A ground-state bootstrap for a spin-½ chain with XZ and X terms

Each site n ∈ ℤ has a spin ½, with Pauli matrices Xₙ, Yₙ, Zₙ, and

H = Σₙ [−XₙZₙ₊₁ − Xₙ].

Without a trial state, bound ⟨Xₙ⟩ and the energy per site, e, in every translation-invariant ground state.

Bounds are rounded outwards (lower ones down, upper ones up). Widths and percentages come from the printed bounds.

A ground state is stationary and no local operator A can lower its energy, so ⟨[H, A]⟩ = 0 and ⟨A†[H, A]⟩ ≥ 0. Here

[H, Xₙ] = 2i(−Xₙ₋₁Yₙ),
[H, Yₙ] = 2i(−Zₙ + Xₙ₋₁Xₙ − ZₙZₙ₊₁),
[H, Zₙ] = 2i(Yₙ + YₙZₙ₊₁).

A semidefinite program over locally translation-invariant density matrices on three spins gives only ⟨Xₙ⟩ ≥ −1. Each line adds one equation, or the real part of one inequality, rescaled and with its strings translated to the origin. It was picked for its gain and brevity, from up to 12 violated ones tried at that step. Its value at the previous optimum and the program's new bound follow. Any last steps that gained almost nothing are left out.
- A = Y₁Y₂ + iZ₁Y₂ − Z₁Z₂: ⟨10X₁ − 2Z₁ − 4X₁X₂ + 5X₁Z₂ + 2X₁Z₃ − 2X₁X₂Z₃⟩ ≥ 4 (was −14.00), and now ⟨Xₙ⟩ ≥ −0.123.
- A = Z₁ − 2iY₁X₂ + 2Z₁X₂: ⟨5X₁ + 4X₁X₂ + 5X₁Z₂⟩ ≥ 8 (was −0.97), and now ⟨Xₙ⟩ ≥ 0.534.
- A = Y₁X₂ + iZ₁X₂: ⟨2X₁ + X₁Z₂⟩ ≥ 2 (was 1.53), and now ⟨Xₙ⟩ ≥ 0.691.
- A = X₁Y₂: ⟨X₁ − X₁Z₂ − X₁Y₂Y₃ − X₁Z₂Z₃⟩ = 0 (was −0.40), and now ⟨Xₙ⟩ ≥ 0.727.

Starting afresh from ⟨Xₙ⟩ ≤ 1:
- A = Y₁X₂: ⟨Z₁X₂ − X₁X₂X₃⟩ = 0 (was −1.00), and now ⟨Xₙ⟩ ≤ 0.834.

Starting afresh from e ≤ 1.344:
- A = 2Y₁Y₂ + iY₁Z₂ + iZ₁Y₂: ⟨8X₁ − 2Z₁ − 4X₁X₂ + 6X₁Z₂ + X₁Z₃ − 2X₁X₂Z₃ − 2X₁Z₂X₃⟩ ≥ 4 (was −15.34), and now e ≤ 0.080.
- A = Y₁ + Y₁X₂ + iZ₁X₂: ⟨X₁ + 2X₁X₂ + 3X₁Z₂ + 2X₁Z₂X₃⟩ ≥ 2 (was −2.74), and now e ≤ −0.590.
- A = Y₁X₂ + iZ₁X₂: ⟨2X₁ + X₁Z₂⟩ ≥ 2 (was 0.80), and now e ≤ −0.999.

The state may be averaged over complex conjugation and over the Pauli strings that commute with H, which settles many equations. With the remaining ones that fit the window (for single strings A within it), and the inequalities of all A on k adjacent spins, the bounds are as follows. Widths are those of e, relative to the estimate |e| ≈ 1.3373 from the trial state below.

spins | k | equations | ⟨Xₙ⟩ | e | width / |e| | time
3 | 2 | 7 | 0.813 to 0.834 | −1.33813 to −1.312 | 2.0% | 0.06 s
4 | 3 | 28 | 0.8215 to 0.82488 | −1.33813 to −1.33716 | 0.073% | 0.4 s
5 | 3 | 121 | 0.82415 to 0.82488 | −1.33734 to −1.33716 | 0.013% | 1 s
6 | 3 | 496 | 0.82415 to 0.82436 | −1.33734 to −1.33729 | 0.0037% | 36 s

A matrix-product state of bond dimension 8 has ⟨Xₙ⟩ = 0.8243 and proves e ≤ −1.3373. On five spins:

conditions | ⟨Xₙ⟩
equations only | −0.825 to 0.82488
equations, k = 1 | −0.054 to 0.82488
equations, k = 2 | 0.8217 to 0.82488
equations, k = 3 | 0.82415 to 0.82488
e ≤ −1.3373 only | 0.8202 to 0.8279
equations, k = 3, e ≤ −1.3373 | 0.82415 to 0.82434

The interval from commutators, of width 0.00073, is 11 times narrower than the one from the trial energy, of width 0.0077. Without a trial state, the best bounds are 0.82415 ≤ ⟨Xₙ⟩ ≤ 0.82436 and −1.33734 ≤ e ≤ −1.33729. They come from the first table's row for six spins. The programs' certificates are not printed.